N-representability conditions along a potential curve: starting from one C=N bond and one C–N σ bond of the molecule C=NC(=O)C#N with its C1–N2–C3 angle at 85°

We compare three geometries.
A. The molecule C₃H₂N₂O (SMILES C=NC(=O)C#N, with its heavy atoms numbered from the left), with its C1–N2–C3 angle set to 85°. Bond lengths in Å: C1–N2 1.24; N2–C3 1.35.
B. The molecule C₃H₂N₂O, with its C1–N2–C3 angle set to 145°. Bond lengths in Å: C1–N2 1.25; N2–C3 1.35.
C. The molecule C₃H₂N₂O, with its C1–N2–C3 angle set to 180°. Bond lengths in Å: C1–N2 1.25; N2–C3 1.35.

We keep 6 electrons in 6 atom-centred combinations of RHF/6-31G orbitals, and freeze the other 36. They are 1 = sp(C1→N2), 2 = sp(N2→C1), 3 = sp(N2→C3), 4 = sp(C3→N2), 5 = p(C1), 6 = p(N2).

H = Σ h_pq E_pq + ½ Σ (pq|rs)(E_pq E_rs − δ_qr E_ps), where E_pq = a_p†a_q + b_p†b_q, and a and b annihilate up and down electrons. Our bounds are for this finite model, defined by these rounded integrals, with h_pq = h_qp, (pq|rs) = (qp|rs) = (rs|pq) and all others zero. Repulsion integrals under 10 were replaced by their mean field. All energies are in millihartree. H leaves out the nuclear repulsion and the frozen electrons' energy, which change with the geometry, so only the gaps can be compared between geometries. Each integral is given at A/B/C.
h11 = −2931/−2749/−2693, h22 = −3654/−3686/−3685, h33 = −3528/−3545/−3547, h44 = −2674/−2453/−2381, h55 = −2476/−2339/−2319, h66 = −3252/−3299/−3322, h12 = −725/−709/−705, h13 = −203/−71/−52, h14 = −145/−137/−165, h15 = −4/−1/−2, h16 = 2/3/4, h23 = −235/−110/−55, h24 = −199/−101/−94, h25 = 3/3/5, h26 = −2/−5/−6, h34 = −593/−612/−614, h35 = 4/1/1, h36 = −2/−2/−6, h45 = 3/−1/−1, h46 = 3/0/−1, h56 = −114/−100/−98
(11|11) = 817/802/799, (11|22) = 576/589/590, (11|33) = 449/420/403, (11|44) = 354/274/260, (11|55) = 621/615/615, (11|66) = 439/441/443, (22|22) = 976/1021/1025, (22|33) = 768/749/711, (22|44) = 438/401/386, (22|55) = 419/429/431, (22|66) = 728/747/750, (33|33) = 925/977/978, (33|44) = 542/559/561, (33|55) = 349/329/316, (33|66) = 715/733/737, (44|44) = 840/823/819, (44|55) = 302/235/223, (44|66) = 426/427/427, (55|55) = 617/612/614, (55|66) = 352/354/355, (66|66) = 730/736/737
(12|12) = 18/16/15, (13|13) = 0/14/21, (15|15) = 74/73/73, (23|23) = 75/54/26, (24|24) = 0/11/15, (26|26) = 75/94/101, (34|34) = 17/15/14, (36|36) = 68/86/98
(11|12) = 39/27/21, (11|13) = 0/−42/−56, (11|23) = 35/0/−25, (11|24) = 16/29/38, (22|12) = 18/13/10, (22|13) = 16/11/10, (22|23) = 31/−21/−49, (22|24) = 24/56/75, (22|34) = −10/−17/−16, (22|56) = −12/−13/−13, (33|12) = 0/−14/−17, (33|13) = 26/59/81, (33|23) = 40/0/−40, (33|24) = 15/11/11, (33|34) = 16/13/11, (33|56) = −19/−25/−27, (44|13) = 16/32/42, (44|23) = 41/0/−20, (44|24) = 0/−40/−49, (44|34) = 35/23/14, (55|12) = 12/0/0, (55|13) = 0/−29/−39, (55|23) = 23/0/0, (55|24) = 12/18/23, (55|56) = −10/−10/−10, (66|13) = 18/29/35, (66|23) = 15/0/0, (66|24) = 15/25/32, (66|56) = −16/−17/−17
(15|16) = 0/0/10, (15|26) = 22/25/25, (15|36) = 10/0/0, (16|36) = 0/0/11, (23|34) = 10/0/0, (26|36) = 31/48/57, (35|36) = 0/0/−11

We want one set of conditions that bounds the energy E of the lowest singlet well at all three geometries. Which are needed where? The variational 2-RDM (two-electron reduced density matrix) lower bound, or bootstrap, is a semidefinite program. Its unknowns are the one- and two-body moments (expectation values), and it minimizes ⟨H⟩ under conditions that the true state meets. The moments that it finds, the minimizer, need not be those of any state. They can be taken real, and averaged over spin rotations. We start with the sum rules ⟨N⟩ = 6, ⟨E_pq N⟩ = 6⟨E_pq⟩ and ⟨S²⟩ = 0, and with ⟨O†O⟩ ≥ 0 for every O that removes two electrons (the P condition), adds two (Q) or moves one (G). At each step we try further conditions, going on to larger ones, up to a limit, if none gains much. We shortlist them by their results, and from that list keep the cheapest that lowers the largest gap at least half as much as the best.

For orbital 1, say, α1 = a1†a1, β1 = b1†b1, α1′ = 1 − α1, n1 = E11, q1 = n1 − 1, S1 is its spin, and s1 projects on single occupation. Numbers are computed in floating point unless they are called proved. Proved bounds are rounded outwards. Unproved energies and gains can be off by 1 in their last digit, as we round them so that they add up. Working uses the printed numbers, an expectation value given without working uses the unrounded moments, and a 0 may be a small number rounded.

The upper bounds come from trial states. Their main configurations are given as the number of electrons in each orbital, with their weights rounded down.
At A, the lowest singlet eigenvector is at −13638.322, with 111111 20.6%, 021111 11.2%, 112011 9.8%, 111102 6.9%, 110211 5.8%, 201111 5.7%.
At B, the lowest singlet eigenvector is at −13513.910, with 111111 19.7%, 021111 11.8%, 112011 10.5%, 111102 7.6%, 022011 5.6%, 110211 5.2%.
At C, the lowest singlet eigenvector is at −13531.760, with 111111 19.0%, 021111 12.1%, 112011 11.4%, 111102 7.7%, 022011 6.4%, 201111 4.6%.

Step 1. P, Q and G leave gaps of 4.328, 5.642 and 7.157.

We look at A. We show a few of the moments, rounded, in units of 10⁻⁴. We mostly pick ones that differ a lot from the trial state's, or that a test below depends on.
moment | meaning | trial state | minimizer
S3·S4 | spin correlation of sp(N2→C3) and sp(C3→N2) | −4218 | −4285
S3·S5 | spin correlation of sp(N2→C3) and p(C1) | −160 | −221
S3·S6 | spin correlation of sp(N2→C3) and p(N2) | 151 | 216
S4·S5 | spin correlation of sp(C3→N2) and p(C1) | 151 | 211
S4·S6 | spin correlation of sp(C3→N2) and p(N2) | −160 | −219
E32 | an electron from sp(N2→C1) to sp(N2→C3) | −602 | −611
E32² | a pair from sp(N2→C1) to sp(N2→C3) | −40 | −79
Against the trial state, the minimizer changes the terms of H that move no electrons by −8.82. Among the others, it saves most on moving an electron from sp(N2→C1) to sp(N2→C3) (−0.30), then a pair from sp(N2→C1) to sp(N2→C3) (−0.29), then two electrons from sp(N2→C1) and sp(N2→C3) to p(N2) (−0.21).

To find the numbered tests, we scan thousands of simple inequalities at the minimizer, and pick a few that it breaks, favouring short ones with a large estimated gain.

Erdahl's T1 condition is ⟨O†O + OO†⟩ ≥ 0 for any sum O of products of three annihilators. The three-body terms cancel.
(1) This tests the amplitude for moving two electrons from sp(C1→N2) and sp(N2→C1) to sp(N2→C3) and sp(C3→N2) with the T1 operators u = a1a2a6 and v = a3a4a6, writing (u,v) for ⟨u†v + vu†⟩.
(u,u) = ⟨α1α2α6 + α1′α2′α6′⟩ = ⟨¼ + ¼ q1q2 + ¼ q1q6 + ¼ q2q6 + ⅓ S1·S2 + ⅓ S1·S6 + ⅓ S2·S6⟩ = 2500 + ¼(−4506) + ¼(503) + ¼(−505) + ⅓(−4074) + ⅓(−231) + ⅓(210) = 8
(v,v) = ⟨α3α4α6 + α3′α4′α6′⟩ = ⟨¼ + ¼ q3q4 + ¼ q3q6 + ¼ q4q6 + ⅓ S3·S4 + ⅓ S3·S6 + ⅓ S4·S6⟩ = 2500 + ¼(−4237) + ¼(−132) + ¼(133) + ⅓(−4285) + ⅓(216) + ⅓(−219) ≈ 11.7
(u,v) = ⟨a3†a4†a2a1⟩ = ⟨⅙ E31E42 − ⅙ E41E32⟩ = ⅙(131) − ⅙(55) ≈ 12.7
For O = u − v, (O,O) = 8 + 11.7 − 2(12.7) = −5.7, which is impossible. The trial state gives 1.1.

We look at B.
moment | meaning | trial state | minimizer
S1·S2 | spin correlation of sp(C1→N2) and sp(N2→C1) | −3998 | −4050
S1·S3 | spin correlation of sp(C1→N2) and sp(N2→C3) | −32 | 25
S1·S6 | spin correlation of sp(C1→N2) and p(N2) | −219 | −265
S2·S4 | spin correlation of sp(N2→C1) and sp(C3→N2) | −31 | 28
E32 | an electron from sp(N2→C1) to sp(N2→C3) | −62 | −52
Against the trial state, the minimizer changes the terms of H that move no electrons by −8.80. Among the others, it saves most on moving an electron from sp(N2→C1) to sp(N2→C3) (−1.81), then two electrons from sp(N2→C1) and sp(N2→C3) to p(N2) (−0.84).

(2) An odd number of electrons in sp(C1→N2), sp(N2→C1) and p(N2) leaves a net spin. With Y = q1 + q2 + q6 and T = S1 + S2 + S6, Y + 2Tz is odd, so its square is at least 1, and averaging over rotations gives 3Y² + 4T² ≥ 3.
⟨Y²⟩ = ⟨3 − s1 − s2 − s6 + 2 q1q2 + 2 q1q6 + 2 q2q6⟩ = 30000 − 5424 − 5422 − 6659 + 2(−4571) + 2(388) + 2(−390) = 3349
⟨T²⟩ = ⟨¾ s1 + ¾ s2 + ¾ s6 + 2 S1·S2 + 2 S1·S6 + 2 S2·S6⟩ = ¾(5424) + ¾(5422) + ¾(6659) + 2(−4050) + 2(−265) + 2(237) ≈ 4973
⟨3Y² + 4T² − 3⟩ = 3(3349) + 4(4973) − 30000 = −61, which is impossible. The trial state gives 50.

We look at C.
moment | meaning | trial state | minimizer
S1·S3 | spin correlation of sp(C1→N2) and sp(N2→C3) | 6 | 99
S2·S4 | spin correlation of sp(N2→C1) and sp(C3→N2) | 7 | 102
S3·S5 | spin correlation of sp(N2→C3) and p(C1) | −188 | −267
E32 | an electron from sp(N2→C1) to sp(N2→C3) | −28 | −6
E41E32 | electrons from sp(C1→N2) to sp(C3→N2) and from sp(N2→C1) to sp(N2→C3) | 53 | 140
Against the trial state, the minimizer changes the terms of H that move no electrons by −10.31. Among the others, it saves most on moving an electron from sp(N2→C1) to sp(N2→C3) (−2.75).

(3) An odd number of electrons in sp(N2→C3), sp(C3→N2) and p(C1) leaves a net spin. With Y = q3 + q4 − q5 and T = S3 + S4 + S5, Y + 2Tz is odd, so 3Y² + 4T² ≥ 3.
⟨Y²⟩ = ⟨3 − s3 − s4 − s5 + 2 q3q4 − 2 q3q5 − 2 q4q5⟩ = 30000 − 5536 − 5542 − 6660 + 2(−4456) − 2(−119) − 2(117) = 3354
⟨T²⟩ = ⟨¾ s3 + ¾ s4 + ¾ s5 + 2 S3·S4 + 2 S3·S5 + 2 S4·S5⟩ = ¾(5536) + ¾(5542) + ¾(6660) + 2(−4144) + 2(−267) + 2(242) = 4965.5
⟨3Y² + 4T² − 3⟩ = 3(3354) + 4(4965.5) − 30000 = −76, which is impossible. The trial state gives 130.

(4) This tests the amplitude for moving two electrons from sp(C1→N2) and sp(N2→C1) to sp(N2→C3) and sp(C3→N2) with the T1 operators u = a1a2a6 and v = a3a4a6.
(u,u) = ⟨α1α2α6 + α1′α2′α6′⟩ = ⟨¼ + ¼ q1q2 + ¼ q1q6 + ¼ q2q6 + ⅓ S1·S2 + ⅓ S1·S6 + ⅓ S2·S6⟩ = 2500 + ¼(−4567) + ¼(320) + ¼(−325) + ⅓(−4048) + ⅓(−283) + ⅓(249) ≈ −3.7, which is already impossible
(v,v) = ⟨α3α4α6 + α3′α4′α6′⟩ = ⟨¼ + ¼ q3q4 + ¼ q3q6 + ¼ q4q6 + ⅓ S3·S4 + ⅓ S3·S6 + ⅓ S4·S6⟩ = 2500 + ¼(−4456) + ¼(111) + ¼(−114) + ⅓(−4144) + ⅓(250) + ⅓(−269) ≈ −2.4, which is already impossible
(u,v) = ⟨a3†a4†a2a1⟩ = ⟨⅙ E31E42 − ⅙ E41E32⟩ = ⅙(112) − ⅙(140) ≈ −4.7
For O = u + v, (O,O) = −3.7 + (−2.4) + 2(−4.7) = −15.5, which is impossible. The trial state gives 2.9. Mixing in 15.5/18.4 ≈ 84% of the trial state would repair it, so alone it can close at most that much of the gap.

T2 is like T1, but for products of a creator followed by two annihilators. T2′ extends T2 by letting each of its two squares add its own single annihilators, on any of the same orbitals, to O. Three sets in braces give the orbitals for each of O's three factors. We can ask that a few orbitals have a positive reduced density matrix, with only the electron numbers and spins that the other orbitals can complete. Its higher moments are new unknowns, shared with any other condition on those orbitals.
A condition's cost is its number of Lagrange multipliers: one for an equation or inequality, and r(r + 1)/2 for each spin block with r rows, which makes 2034 for P, Q and G. Its gain is the rise in the bound when we add it and solve again.
To search for good orbitals for a type of condition, we estimate the gains of many choices at one geometry, solve with up to three of the most promising, and list the best at that geometry. Other candidates may just take the orbitals of a numbered test. In all we solve with 16 conditions, and list 10.
condition | cost | gain at A | gain at B | gain at C | largest gap
(4) alone | 1 | 0.000 | 0.140 | 0.782 | 6.375
(1) with any coefficients | 3 | 0.106 | 0.165 | 0.790 | 6.367
(4) with any coefficients | 3 | 0.106 | 0.165 | 0.790 | 6.367
T1 on {6}{1,3}{2,4} | 46 | 0.229 | 0.544 | 1.216 | 5.941
(3) for every choice of orbitals | 60 | 0.000 | 0.029 | 0.064 | 7.093
density matrix of {1,2,6} | 105 | 0.000 | 0.257 | 0.452 | 6.705
T1 on {2,3}{5,6}{1,3,4} | 308 | 0.677 | 1.602 | 2.527 | 4.630
density matrices of {2,3,4}, {3,4,5} and {3,4,6} | 315 | 0.708 | 1.071 | 1.255 | 5.902
T2′ on {3,4}†{3,4}{5,6} | 336 | 0.085 | 0.706 | 0.701 | 6.456
T2 on {2,3,4}†{3,4}{5,6} | 378 | 0.347 | 1.253 | 1.350 | 5.807
We keep T1 on {2,3}{5,6}{1,3,4}, and the gaps become 3.651, 4.040 and 4.630.

Step 2. The largest gap is at C. The unit is now 10⁻⁵.
moment | meaning | trial state | minimizer
s5 | p(C1) singly occupied | 65857 | 66516
s6 | p(N2) singly occupied | 65854 | 66540
S1·S3 | spin correlation of sp(C1→N2) and sp(N2→C3) | 60 | 523
S2·S4 | spin correlation of sp(N2→C1) and sp(C3→N2) | 65 | 558
E32 | an electron from sp(N2→C1) to sp(N2→C3) | −282 | −89

(5) X = −q5 − q6, or 2 less the electrons in p(C1) and p(N2), takes integer values, so X² ≥ X.
⟨X⟩ = ⟨−q5 − q6⟩ = −(−15837) − 15625 = 212
⟨X²⟩ = ⟨2 − s5 − s6 + 2 q5q6⟩ = 200000 − 66516 − 66540 + 2(−33428) = 88
⟨½X(X − 1)⟩ = ½(88) − ½(212) = −62, which is impossible. The trial state gives 145. So alone it can close at most 62/207 ≈ 30% of the gap.

(6) This tests the amplitude for moving two electrons from sp(N2→C3) and sp(C3→N2) to p(C1) and p(N2) with the T1 operators u = a5a6b6, v = a1a2b6 and w = b3a4a6.
(u,u) = ⟨α5α6β6 + α5′α6′β6′⟩ = ⟨½ − ½ s6 + ½ q5q6⟩ = 16
(v,v) = ⟨α1α2β6 + α1′α2′β6′⟩ = ⟨¼ + ¼ q1q2 + ¼ q1q6 + ¼ q2q6 + ⅓ S1·S2 − ⅓ S1·S6 − ⅓ S2·S6⟩ = 187
(w,w) = ⟨β3α4α6 + β3′α4′α6′⟩ = ⟨¼ + ¼ q3q4 + ¼ q3q6 + ¼ q4q6 − ⅓ S3·S4 − ⅓ S3·S6 + ⅓ S4·S6⟩ = 26193
(u,v) = ⟨a5†a6†a2a1⟩ = ⟨⅙ E51E62 − ⅙ E61E52⟩ = −101
(u,w) = ⟨a5†b6†b3a4⟩ = ⟨⅙ E53E64 + ⅓ E63E54⟩ = 927
(v,w) = 0
For O = 20u + 9v − w, (O,O) = 400(16) + 81(187) + 26193 + 360(−101) − 40(927) − 18(0) = −25700, which is impossible. The trial state gives 23047. So alone it can close at most 25700/48747 ≈ 53% of the gap.

Braces limit O to some orbitals. Doublet or quartet limits O to that spin.
We solve with 19 conditions, and list 8.
condition | cost | gain at A | gain at B | gain at C | largest gap
(6) alone | 1 | 0.101 | 0.134 | 0.162 | 4.468
(5) alone | 1 | 0.000 | 0.072 | 0.042 | 4.588
(6) with any coefficients | 6 | 0.168 | 0.313 | 0.250 | 4.380
density matrix of {5,6} | 15 | 0.001 | 0.072 | 0.042 | 4.588
T1 on {1,2,3,4} | 220 | 0.845 | 1.055 | 1.071 | 3.559
quartet T2 on {1,2,5,6} | 300 | 0.121 | 0.567 | 0.472 | 4.158
T1 on {2,6}{1,4,5}{4,5,6} | 370 | 0.413 | 1.006 | 1.150 | 3.480
T2′ on {2,3,5,6}†{3}{4,5} | 387 | 0.000 | 0.138 | 0.314 | 4.316
We keep T1 on {1,2,3,4}, and the gaps become 2.806, 2.985 and 3.559.

Step 3. The largest gap is at C. The unit is now 10⁻⁴.
moment | meaning | trial state | minimizer
S1·S2 | spin correlation of sp(C1→N2) and sp(N2→C1) | −3970 | −4010
S2·S3 | spin correlation of sp(N2→C1) and sp(N2→C3) | −10 | −48
S2·S4 | spin correlation of sp(N2→C1) and sp(C3→N2) | 7 | 46
S5·S6 | spin correlation of p(C1) and p(N2) | −4903 | −4938
E32 | an electron from sp(N2→C1) to sp(N2→C3) | −28 | −15

(7) This tests the amplitude for moving two electrons from sp(C1→N2) and sp(N2→C1) to p(C1) and p(N2) with the T1 operators u = a4a5a6, v = a1a2a4 and w = a3a5a6.
(u,u) = ⟨α4α5α6 + α4′α5′α6′⟩ = ⟨¼ + ¼ q4q5 + ¼ q4q6 + ¼ q5q6 + ⅓ S4·S5 + ⅓ S4·S6 + ⅓ S5·S6⟩ = 8
(v,v) = ⟨α1α2α4 + α1′α2′α4′⟩ = ⟨¼ + ¼ q1q2 + ¼ q1q4 + ¼ q2q4 + ⅓ S1·S2 + ⅓ S1·S4 + ⅓ S2·S4⟩ = 9
(w,w) = ⟨α3α5α6 + α3′α5′α6′⟩ = ⟨¼ + ¼ q3q5 + ¼ q3q6 + ¼ q5q6 + ⅓ S3·S5 + ⅓ S3·S6 + ⅓ S5·S6⟩ = 9
(u,v) = ⟨a5†a6†a2a1⟩ = ⟨⅙ E51E62 − ⅙ E61E52⟩ = −10
(u,w) = ⟨−a4†a3 + a4†a3α5 + a4†a3α6⟩ = ⟨−⅙ E43 + ⅙ E43q5 + ⅙ E43q6 − ⅙ E53E45 − ⅙ E63E46⟩ = −3
(v,w) = 0
For O = 5u + 4v + w, (O,O) = 25(8) + 16(9) + 9 + 40(−10) + 10(−3) + 8(0) = −77, which is impossible. The trial state gives 68. So alone it can close at most 77/145 ≈ 53% of the gap.

We solve with 29 conditions, and list 12. From a long list like this one we also drop some at random, but never the best of all at that geometry.
condition | cost | gain at A | gain at B | gain at C | largest gap
(7) alone | 1 | 0.021 | 0.052 | 0.039 | 3.520
(7) with any coefficients | 6 | 0.049 | 0.060 | 0.042 | 3.517
T2 on {1,2,3,4}†{5,6}{5,6} | 146 | 0.113 | 0.167 | 0.218 | 3.341
T1 on {1,2,5,6} | 220 | 0.095 | 0.289 | 0.336 | 3.223
T2′ on {1,2,4}†{5,6}{5,6} | 259 | 0.057 | 0.105 | 0.140 | 3.419
quartet T2 on {3,4,5,6} | 300 | 0.148 | 0.090 | 0.081 | 3.478
density matrices of {1,2,6}, {3,4,5} and {3,4,6} | 315 | 0.047 | 0.068 | 0.092 | 3.467
T2′ on {3,4,6} | 606 | 0.020 | 0.022 | 0.026 | 3.533
T1 on {1,2,4,5,6} | 875 | 0.480 | 0.712 | 0.924 | 2.635
T2 on {1,2,3,4,5}†{5,6}{1,5,6} | 940 | 0.135 | 0.221 | 0.344 | 3.215
T2 on {1,2,4,5}†{1,2,5,6}{1,2,5,6} | 2380 | 0.239 | 0.535 | 0.615 | 2.944
all of T1 | 2695 | 1.612 | 1.967 | 2.403 | 1.194
We keep all of T1, and the gaps become 1.194, 1.018 and 1.156.

In one more step we find no promising test that differs much from the earlier ones. We solve with 7 conditions, but the one that we would keep lowers the largest gap by only 5%. We stop without it.

The non-parallelity error, the largest gap less the smallest, has gone from 2.829 to 0.176. For comparison, P, Q and G would leave 0.134, 0.115 and 0.127 with all of T2′ at a cost of 30201.

For the conditions that we kept, the Lagrange multipliers write H as a constant plus terms with nonnegative expectation values (a sum-of-squares certificate, too long to print). Rounding them and the trial states, checking in exact arithmetic and rounding the result outwards proves −13639.517 ≤ E(A) ≤ −13638.322, −13514.929 ≤ E(B) ≤ −13513.910 and −13532.916 ≤ E(C) ≤ −13531.759.
Evaluating the certificate in the trial state shows where the remaining gap at A is, rounded so as to add up: 0.008 in P, 0.038 in Q, 0.742 in G and 0.406 in all of T1. The other conditions have under 0.001 each.